Using the spin of an open shell in a 2-RDM bound: 6 electrons in 6 orbitals of the triplet C=C=C(C)[C]C

The triplet C₆H₈ (SMILES C=C=C(C)[C]C, with its heavy atoms numbered from the left). Its heavy atoms lie in the xy plane. Bond lengths in Å: C1–C2 1.29; C2–C3 1.35; C3–C5 1.36. We keep 6 electrons in 6 localized ROHF/6-31G orbitals of the triplet, and freeze the other 38. Filled in the mean field: 1 = πz(C2–C3), 2 = π(C1–C2). Half filled: 3 = sp(C5), 4 = pz(C2) − pz(C5). Empty: 5 = π*(C1–C2), 6 = πz*(C2–C3–C5).

H = Σ h_pq E_pq + ½ Σ (pq|rs)(E_pq E_rs − δ_qr E_ps), where E_pq = a_p†a_q + b_p†b_q, and a and b annihilate up and down electrons. Our bounds are for this finite model, defined by these rounded integrals, with h_pq = h_qp, (pq|rs) = (qp|rs) = (rs|pq) and all others zero. Repulsion integrals under 5 were replaced by their mean field. All energies are in millihartree.
h11 = −2005, h22 = −1833, h33 = −1719, h44 = −1726, h55 = −1578, h66 = −1615, h14 = −16, h16 = −28, h23 = 27, h25 = 224, h35 = −6, h46 = −94
(11|11) = 427, (11|22) = 295, (11|33) = 287, (11|44) = 324, (11|55) = 326, (11|66) = 437, (22|22) = 457, (22|33) = 171, (22|44) = 232, (22|55) = 470, (22|66) = 311, (33|33) = 583, (33|44) = 419, (33|55) = 184, (33|66) = 305, (44|44) = 415, (44|55) = 250, (44|66) = 339, (55|55) = 512, (55|66) = 347, (66|66) = 470
(12|12) = 6, (13|13) = 5, (14|14) = 69, (15|15) = 7, (16|16) = 109, (25|25) = 138, (26|26) = 6, (34|34) = 30, (35|35) = 5, (36|36) = 9, (46|46) = 76, (56|56) = 9
(11|14) = 25, (11|16) = −45, (11|23) = −5, (11|25) = −77, (11|46) = 30, (22|14) = 70, (22|16) = 55, (22|23) = 17, (22|35) = 17, (22|46) = 74, (33|14) = −93, (33|16) = −10, (33|23) = −21, (33|25) = −30, (33|35) = −32, (33|46) = −99, (44|14) = −55, (44|16) = 15, (44|23) = −11, (44|25) = −46, (44|35) = −17, (44|46) = −59, (55|14) = 78, (55|16) = 58, (55|23) = 15, (55|25) = −21, (55|35) = 17, (55|46) = 84, (66|14) = 25, (66|16) = −46, (66|23) = −5, (66|25) = −80, (66|35) = −5, (66|46) = 32
(12|15) = −6, (12|26) = 5, (12|45) = −5, (12|56) = −6, (13|34) = −10, (13|36) = 5, (14|16) = 29, (14|23) = 7, (14|25) = −22, (14|35) = 11, (14|46) = 68, (15|26) = −6, (15|45) = 5, (15|56) = 7, (16|23) = 5, (16|25) = −15, (16|46) = 25, (23|25) = 11, (23|46) = 7, (24|56) = −5, (25|35) = 8, (25|46) = −23, (26|56) = −6, (34|36) = −14, (35|46) = 11, (45|56) = 6

How cheaply can we narrow the window on the energy E of the lowest triplet, and how much comes from its spin alone? The variational 2-RDM (two-electron reduced density matrix) lower bound, or bootstrap, is a semidefinite program. Its unknowns are the one- and two-body moments (expectation values), and it minimizes ⟨H⟩ under conditions that the true state meets. The moments that it finds, the minimizer, need not be those of any state. They can be taken real, and averaged over spin rotations and the changes of orbitals' signs that leave H unchanged. For an open shell, averaging over rotations makes the program smaller but the bound weaker. We start with the sum rules ⟨N⟩ = 6, ⟨E_pq N⟩ = 6⟨E_pq⟩ and ⟨S²⟩ = 2, and with ⟨O†O⟩ ≥ 0 for every O that removes two electrons (the P condition), adds two (Q) or moves one (G). Our plan from the start is to take the state with Sz = S in place of the average over rotations. In the first step we compare that with some cheap conditions, and then we set a target for the gap. At each later step we try further conditions, going on to larger ones, up to a limit, if none gains much. We shortlist them by their results, and from that list keep the cheapest that meets the target, or else the cheapest that gains at least two thirds as much as the best.

For orbital 1, say, α1 = a1†a1, β1 = b1†b1, α1′ = 1 − α1, n1 = E11, m1 = 2 − n1, S1 is its spin, and s1 projects on single occupation. A configuration lists the number of electrons in each orbital. The upper bound comes from a trial state, here the lowest triplet eigenvector, at −6786.769. Its main configurations, with their weights rounded down, are 221100 90.5%, 121101 3.5%, 201120 2.9%, 021102 1.5%, 121200 0.46%, 221001 0.20%. Numbers are computed in floating point unless they are called proved. Proved bounds are rounded outwards. Unproved energies and gains can be off by 1 in their last digit, as we round them so that they add up. Working uses the printed numbers, an expectation value given without working uses the unrounded moments, and a 0 may be a small number rounded.

Step 1. P, Q and G give −6795.915, which leaves a gap of 9.146. We show a few of the moments, rounded, in units of 10⁻⁴. We mostly pick ones that differ a lot from the trial state's, or that a test below depends on.
moment | meaning | trial state | minimizer
m1n6 | holes in πz(C2–C3) times electrons in πz*(C2–C3–C5) | 1052 | 1378
S1·S4 | spin correlation of πz(C2–C3) and orbital 4 | −178 | −315
S2·S3 | spin correlation of π(C1–C2) and sp(C5) | 0 | 138
S2·S4 | spin correlation of π(C1–C2) and orbital 4 | −1 | 155
S3·S5 | spin correlation of sp(C5) and π*(C1–C2) | 2 | 111
E41 | an electron from πz(C2–C3) to orbital 4 | −904 | −1053
E61² | a pair from πz(C2–C3) to πz*(C2–C3–C5) | −2432 | −2861
Against the trial state, the minimizer changes the terms of H that move no electrons by +14.08. Among the others, it saves most on moving a pair from πz(C2–C3) to πz*(C2–C3–C5) (−4.67), then an electron from πz(C2–C3) to orbital 4 (−2.75), then a pair from π(C1–C2) to π*(C1–C2) (−2.31).

In this step we search separately for inequalities that involve the total spin, and reserve up to two numbered tests for them, even if other kinds of test promise more. To find the other numbered tests, we scan thousands of simple inequalities at the minimizer, and pick a few that it breaks, favouring short ones with a large estimated gain.

(1) Let T = S2 + S5, the spin of π(C1–C2) and π*(C1–C2), and R = S − T. They must couple to spin 1, so T·S = ½(S² + T² − R²) is 0 if T² = 0, and otherwise has these ranges: T² = ¾, −½ to 1; T² = 2, −1 to 2. So 4 T² − 3 T·S ≥ 0.
⟨T²⟩ = ⟨¾ s2 + ¾ s5 + 2 S2·S5⟩ = ¾(47) + ¾(37) + 2(−15) = 33
⟨T·R⟩ = ⟨S1·S2 + S2·S3 + S2·S4 + S2·S6 + S1·S5 + S3·S5 + S4·S5 + S5·S6⟩ = −9 + 138 + 155 + 5 + 9 + 111 + 87 + (−11) = 485
With T·S = T² + T·R, ⟨4 T² − 3 T·S⟩ = ⟨T² − 3 T·R⟩ = 33 − 3(485) = −1422, which is impossible. The trial state gives 48.

(2) While sp(C5) holds one electron, the other orbitals have spin ½ or 3/2, to make 1 in all. Then S3·S = ½(S² + S3² − (S − S3)²) is 1 or −½. So S3·S ≤ s3.
⟨S3·S⟩ = ⟨¾ s3 + S1·S3 + S2·S3 + S3·S4 + S3·S5 + S3·S6⟩ = ¾(9968) + 94 + 138 + 2441 + 111 + 75 = 10335
⟨s3 − S3·S⟩ = 9968 − 10335 = −367, which is impossible. The trial state gives 14.3.

(3) X = α4 + α6 − α1′ takes integer values, so X(X − 1) ≥ 0.
⟨½X(X − 1)⟩ = ⟨α1′ − α1′α4 − α1′α6 + α4α6⟩ = 417 − 369 − 339 + 93 = −198, which is impossible. The trial state gives 6.4.

Erdahl's T1 condition is ⟨O†O + OO†⟩ ≥ 0 for any sum O of products of three annihilators. The three-body terms cancel. T2 is like T1, but for products of a creator followed by two annihilators. T2′ extends T2 by letting each of its two squares add its own single annihilators, on any of the same orbitals, to O. Braces limit O to some orbitals. Three sets in braces give the orbitals for each of O's three factors. Doublet or quartet limits O to that spin. We can ask that a few orbitals have a positive reduced density matrix, with only the electron numbers and spins that the other orbitals can complete. Its higher moments are new unknowns, shared with any other condition on those orbitals.
A condition's cost is its number of Lagrange multipliers: one for an equation or inequality, and r(r + 1)/2 for each spin block with r rows, which makes 2034 for P, Q and G. Its least eigenvalue is that of its matrix at the current minimizer, in the moments' units, with a row for each distinct product of operators. Its gain is the rise in the bound when we add it and solve again. A density matrix has a row for each allowed state. Higher moments are chosen to make the least eigenvalue as large as possible, even where kept conditions share them.
Instead of averaging over rotations, we can take the member |ψ⟩ of the multiplet with Sz = S. Its up and down moments are then separate unknowns, the sum rules say that N↑ − 4, N↓ − 2 and S₊ = Σ a_p†b_p annihilate it, and each block has one change in Sz instead of one spin.
To search for good orbitals for a type of condition, we estimate the gains of many choices, solve with up to three of the most promising, and list the best. Other candidates may just take the orbitals of a numbered test. In all we solve with 14 conditions, and list 8.
condition | cost | least eigenvalue | gain
(2) for every choice of orbitals | 6 | – | 1.525
(1) for every choice of orbitals | 15 | – | 2.432
density matrix of {1,4,6} | 103 | −17 | 3.044
T1 on {1,3,4,6} | 220 | −198 | 3.412
doublet T2 on {1,3,4,6}†{2,3}{3,5} | 406 | −184 | 2.690
T2′ on {1,4,6} | 606 | −266 | 2.867
T1 on {1,2,5}{4,5,6}{2,3,4,5} | 1299 | −199 | 4.783
P, Q and G for Sz = S | 5772 | – | 7.348
Taking Sz = S gains most in this table, but we put a low cap on the others' cost. Adding all of T1 instead would gain 6.692 at a cost of 2695. As planned, we take Sz = S from now on, and the gap falls to 1.798. We set a target of 0.2.

Step 2.
moment | meaning | trial state | minimizer
m1m2 | holes in πz(C2–C3) times holes in π(C1–C2) | 68 | 271
m2n5 | holes in π(C1–C2) times electrons in π*(C1–C2) | 1284 | 1358
α2 − β2 | spin density of π(C1–C2) | 5 | 29
α3 − β3 | spin density of sp(C5) | 9972 | 9938
E51E62 | electrons from πz(C2–C3) to π*(C1–C2) and from π(C1–C2) to πz*(C2–C3–C5) | 263 | 622

(4) This tests the amplitude for moving an electron from sp(C5) to π*(C1–C2) with the T1 operators u = a2b2b5, v = a2b2b3 and w = a1b1b5, writing (u,v) for ⟨u†v + vu†⟩.
(u,u) = ⟨α2β2β5 + α2′β2′β5′⟩ = ⟨β5 + α2′β2′ − α2′β5 − β2′β5⟩ = 334 + 328 − 325 − 333 = 4
(v,v) = ⟨α2β2β3 + α2′β2′β3′⟩ = ⟨β3 + α2′β2′ − α2′β3 − β2′β3⟩ = 35 + 328 − 8 − 29 = 326
(w,w) = ⟨α1β1β5 + α1′β1′β5′⟩ = ⟨β5 + α1′β1′ − α1′β5 − β1′β5⟩ = 334 + 183 − 18 − 90 = 409
(u,v) = ⟨b5†b3 − b5†b3α2′ − b5†b3β2′⟩ = 40 − 48 − 39 = −47
(u,w) = ⟨a2†b2†b1a1⟩ = 46
(v,w) = 0
For O = 13u + 2v − w, (O,O) = 169(4) + 4(326) + 409 + 52(−47) − 26(46) − 4(0) = −1251, which is impossible. The trial state gives 314.

Spin-resolved P, Q and G count only the part of O|ψ⟩ whose spin equals its Sz = M ≥ 0. With O′ = [S₊, O] and O″ = [S₊, O′], its squared norm is ⟨O†O⟩ − ⟨O′†O′⟩/(2M + 2) + ⟨O″†O″⟩/(2(2M + 2)(2M + 3)).
We solve with 13 conditions, and list 9.
condition | cost | least eigenvalue | gain
T1 on {1,2}{1,2}{3,5} | 116 | −8.1 | 0.036
T2 on {1,2} | 116 | 17 | 0.000
density matrix of {2,3,5} | 205 | – | 0.149
T2′ on {1,6}†{2}{2,5} | 278 | −19 | 0.143
T1 on {1,2,3,5} | 620 | −11 | 0.236
spin-resolved Q | 906 | −19 | 0.030
spin-resolved P | 906 | −19 | 0.033
T1 on {5,6}{2,5,6}{1,2,4,5} | 1048 | −54 | 0.681
spin-resolved G | 3960 | −44 | 0.247
We keep T1 on {5,6}{2,5,6}{1,2,4,5}, and the gap falls to 1.117.

Step 3.
moment | meaning | trial state | minimizer
m1m2 | holes in πz(C2–C3) times holes in π(C1–C2) | 68 | 121
m2n5 | holes in π(C1–C2) times electrons in π*(C1–C2) | 1284 | 1335
α3 − β3 | spin density of sp(C5) | 9972 | 9940
α5 − β5 | spin density of π*(C1–C2) | 14 | 42
E52E64 | electrons from π(C1–C2) to π*(C1–C2) and from orbital 4 to πz*(C2–C3–C5) | 324 | 416

(5) This tests the amplitude for moving an electron from sp(C5) to π*(C1–C2) with the T1 operators u = a2b2b5, v = a2b2b3 and w = b2a3b5.
(u,u) = ⟨α2β2β5 + α2′β2′β5′⟩ = ⟨β5 + α2′β2′ − α2′β5 − β2′β5⟩ = 5
(v,v) = ⟨α2β2β3 + α2′β2′β3′⟩ = ⟨β3 + α2′β2′ − α2′β3 − β2′β3⟩ = 315
(w,w) = ⟨β2α3β5 + β2′α3′β5′⟩ = ⟨β2′ − β2′α3 − β2′β5 + α3β5⟩ = 15
(u,v) = ⟨b5†b3 − b5†b3α2′ − b5†b3β2′⟩ = −52
(u,w) = ⟨a3†a2β2′ − a3†a2β5⟩ = 6
(v,w) = ⟨−a3†b5†b3a2⟩ = −28
For O = 7u + v − w, (O,O) = 49(5) + 315 + 15 + 14(−52) − 14(6) − 2(−28) = −181, which is impossible. The trial state gives 47. Mixing in 181/228 ≈ 79% of the trial state would repair it, so alone it can close at most that much of the gap.

We solve with 19 conditions, and list 12.
condition | cost | least eigenvalue | gain
(5) alone | 1 | – | 0.024
T1 on {2}{2,5}{3,5} | 44 | −3.5 | 0.063
T1 on {2}{2,3}{3,5} | 44 | −3.8 | 0.028
T2 on {1,2} | 116 | 23 | 0.000
density matrix of {2,3,5} | 205 | – | 0.120
T2′ on {4}†{1,6}{4,6} | 284 | −3.1 | 0.008
T1 on {1,3,4,6} | 620 | −6.8 | 0.099
spin-resolved P | 906 | −1.9 | 0.008
spin-resolved Q | 906 | −2.2 | 0.014
T1 on {1,6}{1,4,6}{1,2,3,5} | 1670 | −23 | 0.358
T2 on {1,3,4,6}†{1,4,6}{1,4,6} | 2508 | −7.8 | 0.080
spin-resolved G | 3960 | −23 | 0.135
We keep T1 on {1,6}{1,4,6}{1,2,3,5}, and the gap falls to 0.759.

Step 4.
moment | meaning | trial state | minimizer
m1n5 | holes in πz(C2–C3) times electrons in π*(C1–C2) | 70 | 103
m2n5 | holes in π(C1–C2) times electrons in π*(C1–C2) | 1284 | 1318
α3 − β3 | spin density of sp(C5) | 9972 | 9952
α5 − β5 | spin density of π*(C1–C2) | 14 | 27
E52E64 | electrons from π(C1–C2) to π*(C1–C2) and from orbital 4 to πz*(C2–C3–C5) | 324 | 402
Against the trial state, the minimizer changes the terms of H that move no electrons by +1.09. Among the others, it saves most on moving two electrons from π(C1–C2) and orbital 4 to π*(C1–C2) and πz*(C2–C3–C5) (−0.36), then two electrons from πz(C2–C3) and π(C1–C2) to orbital 4 and π*(C1–C2) (−0.23), then two electrons from πz(C2–C3) and π(C1–C2) to π*(C1–C2) and πz*(C2–C3–C5) (−0.22).

(6) This tests the amplitude for moving an electron from sp(C5) to π*(C1–C2) with the T1 operators u = a2b2b5, v = a2b2b3, w = a4b4b5 and x = b1a4b5.
(u,u) = ⟨α2β2β5 + α2′β2′β5′⟩ = ⟨β5 + α2′β2′ − α2′β5 − β2′β5⟩ = 6
(v,v) = ⟨α2β2β3 + α2′β2′β3′⟩ = ⟨β3 + α2′β2′ − α2′β3 − β2′β3⟩ = 318
(w,w) = ⟨α4β4β5 + α4′β4′β5′⟩ = ⟨1 − α4 − β4 − β5 + α4β4 + α4β5 + β4β5⟩ = 42
(x,x) = ⟨β1α4β5 + β1′α4′β5′⟩ = ⟨β1′ − β1′α4 − β1′β5 + α4β5⟩ = 495
(u,v) = ⟨b5†b3 − b5†b3α2′ − b5†b3β2′⟩ = −46
(u,w) = ⟨a4†b4†b2a2⟩ = −5
(u,x) = ⟨−a4†b1†b2a2⟩ = −21
(v,w) = 0
(v,x) = 0
(w,x) = ⟨b4†b1 − b4†b1α4 − b4†b1β5⟩ = −40
For O = 20u + 3v + 3w + x, (O,O) = 400(6) + 9(318) + 9(42) + 495 + 120(−46) + 120(−5) + 40(−21) + 18(0) + 6(0) + 6(−40) = −1065, which is impossible. The trial state gives 514.

We solve with 17 conditions, and list 11.
condition | cost | least eigenvalue | gain
(6) with any coefficients | 10 | −2.9 | 0.012
density matrix of {2,3,5} | 205 | – | 0.097
T1 on {2,4}{3,5}{1,2,4} | 548 | −2.9 | 0.013
spin-resolved P | 906 | −0.60 | 0.004
spin-resolved Q | 906 | −0.91 | 0.007
T2 on {2,3,5} | 1422 | −4.5 | 0.029
T2′ on {2,3,5} | 1896 | −4.9 | 0.040
T1 on {1,3,4}{1,3,4}{2,3,4,5,6} | 2180 | −6.0 | 0.121
T1 on {1,2,3,4,5} | 2660 | −9.3 | 0.239
spin-resolved G | 3960 | −3.1 | 0.037
T2 on {1,2,3,4,5,6}†{2,4,5}{2,4,5} | 5598 | −4.3 | 0.028
We keep T1 on {1,2,3,4,5}, and the gap falls to 0.520.

Step 5.
moment | meaning | trial state | minimizer
m2 | holes in π(C1–C2) | 663 | 679
m1n6 | holes in πz(C2–C3) times electrons in πz*(C2–C3–C5) | 1052 | 1056
α3 − β3 | spin density of sp(C5) | 9972 | 9962
α4 − β4 | spin density of orbital 4 | 9464 | 9452
E41E52 | electrons from πz(C2–C3) to orbital 4 and from π(C1–C2) to π*(C1–C2) | 360 | 418

(7) This tests the amplitude for moving an electron from πz(C2–C3) to orbital 4 with the T1 operators u = a1b1b6, v = b1a4b4, w = a1b4b6 and x = b1a2b5.
(u,u) = ⟨α1β1β6 + α1′β1′β6′⟩ = ⟨β6 + α1′β1′ − α1′β6 − β1′β6⟩ = 246 + 173 − 161 − 244 = 14
(v,v) = ⟨β1α4β4 + β1′α4′β4′⟩ = ⟨β1′ − β1′α4 − β1′β4 + α4β4⟩ = 541 − 319 − 290 + 76 = 8
(w,w) = ⟨α1β4β6 + α1′β4′β6′⟩ = ⟨α1′ − α1′β4 − α1′β6 + β4β6⟩ = 253 − 16 − 161 + 1 = 77
(x,x) = ⟨β1α2β5 + β1′α2′β5′⟩ = ⟨β5 + β1′α2′ − β1′β5 − α2′β5⟩ = 326 + 30 − 26 − 314 = 16
(u,v) = ⟨−a1†b6†b4a4⟩ = 11
(u,w) = ⟨−b4†b1α1′ + b4†b1β6⟩ = −(−33) + 0 = 33
(u,x) = ⟨−a1†b6†b5a2⟩ = −3
(v,w) = ⟨a1†b6†b1a4⟩ = 22
(v,x) = ⟨a2†b5†b4a4⟩ = 2
(w,x) = 0
For O = 8u − 5v − 2w + 2x, (O,O) = 64(14) + 25(8) + 4(77) + 4(16) − 80(11) − 32(33) + 32(−3) + 20(22) − 20(2) − 8(0) = −164, which is impossible. The trial state gives 70.

We solve with 14 conditions, and list 11.
condition | cost | least eigenvalue | gain
(7) with any coefficients | 10 | −1.6 | 0.011
density matrix of {1,4,6} | 205 | – | 0.030
density matrices of {1,2,3}, {1,2,4}, {1,2,5} and {1,4,6} | 820 | – | 0.031
spin-resolved Q | 906 | −0.36 | 0.002
spin-resolved P | 906 | −0.39 | 0.001
T2 on {1,4,6} | 1422 | −1.1 | 0.004
T1 on {1,3,4}{1,3,4}{2,3,4,5,6} | 2180 | −1.6 | 0.029
spin-resolved G | 3960 | −4.2 | 0.020
T1 on {2,4,6}{1,2,3,4,5}{1,2,3,4,5} | 6232 | −6.0 | 0.156
all of T1 | 8610 | −6.5 | 0.262
T2 on {1,2,4,5,6}†{1,2,4,6}{1,2,4,6} | 13140 | −3.2 | 0.057
We keep all of T1, and the gap falls to 0.258.

Step 6.
moment | meaning | trial state | minimizer
m2n6 | holes in π(C1–C2) times electrons in πz*(C2–C3–C5) | 64 | 49
n5n6 | electrons in π*(C1–C2) times electrons in πz*(C2–C3–C5) | 62 | 47
α3 − β3 | spin density of sp(C5) | 9972 | 9966
α4 − β4 | spin density of orbital 4 | 9464 | 9456
E52E64 | electrons from π(C1–C2) to π*(C1–C2) and from orbital 4 to πz*(C2–C3–C5) | 324 | 361

We solve with 8 conditions, and list 7.
condition | cost | least eigenvalue | gain
density matrix of {1,2,3} | 205 | – | 0.000
spin-resolved Q | 906 | −0.91 | 0.001
spin-resolved P | 906 | −1.6 | 0.001
spin-resolved G | 3960 | −3.4 | 0.012
T1 on {2,4,6}{1,2,3,4,5}{1,2,3,4,5} | 6232 | 0 | 0.000
T2 on {1,2,3,4} | 8432 | 1.6 | 0.000
T2′ on {1,2,3,4,5,6}†{1,4,6}{1,2,4,5,6} | 40026 | −5.3 | 0.105
The last addition has cut the gain of T1 on {2,4,6}{1,2,3,4,5}{1,2,3,4,5} from 0.156 to 0.000. We keep T2′ on {1,2,3,4,5,6}†{1,4,6}{1,2,4,5,6}, and the gap falls to 0.153.

That meets the target. All three spin-resolved conditions, in place of our additions, would leave 1.531. Leaving out each addition in turn would lose 0.000, 0.000, 0.000, 0.062 and 0.105. So T1 on {1,2,3,4,5}, the costliest that the target can spare, could now be dropped, which would save 2660 and leave a gap of 0.153. For comparison, P, Q and G for Sz = S would leave 0.258 with all of T1 at a cost of 8610, or 0.025 with all of T2′ at a cost of 109632.

For the conditions that we kept, the Lagrange multipliers write H as a constant plus terms with nonnegative expectation values (a sum-of-squares certificate, too long to print). Rounding them and the trial state, checking in exact arithmetic and rounding the result outwards proves −6786.923 ≤ E ≤ −6786.768.
Evaluating the certificate in the trial state shows where the remaining gap is, rounded so as to add up: 0.009 in P, 0.004 in Q, 0.052 in G, 0.031 in all of T1 and 0.057 in T2′ on {1,2,3,4,5,6}†{1,4,6}{1,2,4,5,6}. The other conditions have under 0.001 each.